An electron outside a charged metal sphere

The sphere has radius a = 15 and charge 1, and the electron has ℓ = 2. At height z, with the centrifugal term included, v = 0.25/z − 0.25/(z + 30) − 10.5/(z + 15)² + 1/(z + 15). In atomic units H = −½ d²/dz² + V on the continuum z > 0, with a hard wall at 0 and V = −v. Enclose E, the lowest level.

Bounds are rounded outwards (lower ones down, upper ones up). Gaps and percentages come from the printed numbers.

Near 0, v ≈ 0.25/z + 7/600, and far out v ≈ 1/(z + 15) − 3/(z + 15)² + 1687.5/(z + 15)⁴.

The positive function ψ = z (z + 0.83)^(−0.00996) exp(−0.248z) has
  Hψ/ψ = V − 0.030752 + 0.26/z − 0.01447008/(z + 0.83) − 0.0050296008/(z + 0.83)².
Interval arithmetic shows that this exceeds −0.0485 everywhere, so by Barta's theorem E does too.
Some values, each from the unrounded v:
z | z·v | V | Hψ/ψ
0.2 | 0.252 | −1.26 | −0.0116
0.6 | 0.258 | −0.429 | −0.0395
2 | 0.279 | −0.140 | −0.0462
3 | 0.297 | −0.0989 | −0.0471
5 | 0.333 | −0.0666 | −0.0480
6 | 0.351 | −0.0585 | −0.0482
9 | 0.403 | −0.0448 | −0.0482
20 | 0.550 | −0.0275 | −0.0460
30 | 0.636 | −0.0212 | −0.0438

Temple's E ≥ ⟨H⟩ − variance/(ρ − ⟨H⟩) needs a floor ρ under all but one level. Counting nodes in a staircase below V gives ρ = −0.0227. The trial φ = z exp(−0.25z) has Hφ = z (−0.03125)exp(−0.25z) + (V + 0.25/z)φ, so ⟨H⟩ ≈ 0.03125 − 0.07874 = −0.04749, the first term being kinetic, with variance 8.46e-7. Subtracting 8.46e-7/0.0248 gives E ≥ −0.04753.

Lehmann's and Ritz's bounds from z (1 + (α − 0.25)z)exp(−αz), with a geometric sequence of α chosen afresh in each row. The moments (uncertified) are Ritz's, and the variance is that of the mixture with the highest Temple bound. Gaps are relative to the binding at the best upper bound.
functions | first α | ratio | ⟨z⟩ | ⟨v⟩ | variance | lower | upper | gap/binding | seconds, given the α
1 | 0.25 | – | 6.00 | 0.0787 | 8.5e-7 | −0.047522 | −0.047487 | 7.4e-4 | 0.01
2 | 0.28 | 1.5 | 6.05 | 0.0779 | 1.5e-8 | −0.04749642 | −0.04749602 | 8.4e-6 | 0.01
3 | 0.28 | 1.2 | 6.06 | 0.0779 | 7.2e-10 | −0.047496191 | −0.047496172 | 4.0e-7 | 0.02

So −0.047496191 ≤ E ≤ −0.047496172. Half of the variance comes from z < 1.9 with one function, and from z < 20 with 3. Relative to the binding energy, the earlier lower bound falls short of the best upper one by 2.1% (Barta). The state is bound by about 1290 meV, 0.32 nm above the wall on average.

Varying a:
a | lower | upper
5.25 | −0.056034 | −0.056033
10.5 | −0.050984 | −0.050983
15 | −0.047497 | −0.047496
21 | −0.044272 | −0.044271
42 | −0.038837 | −0.038836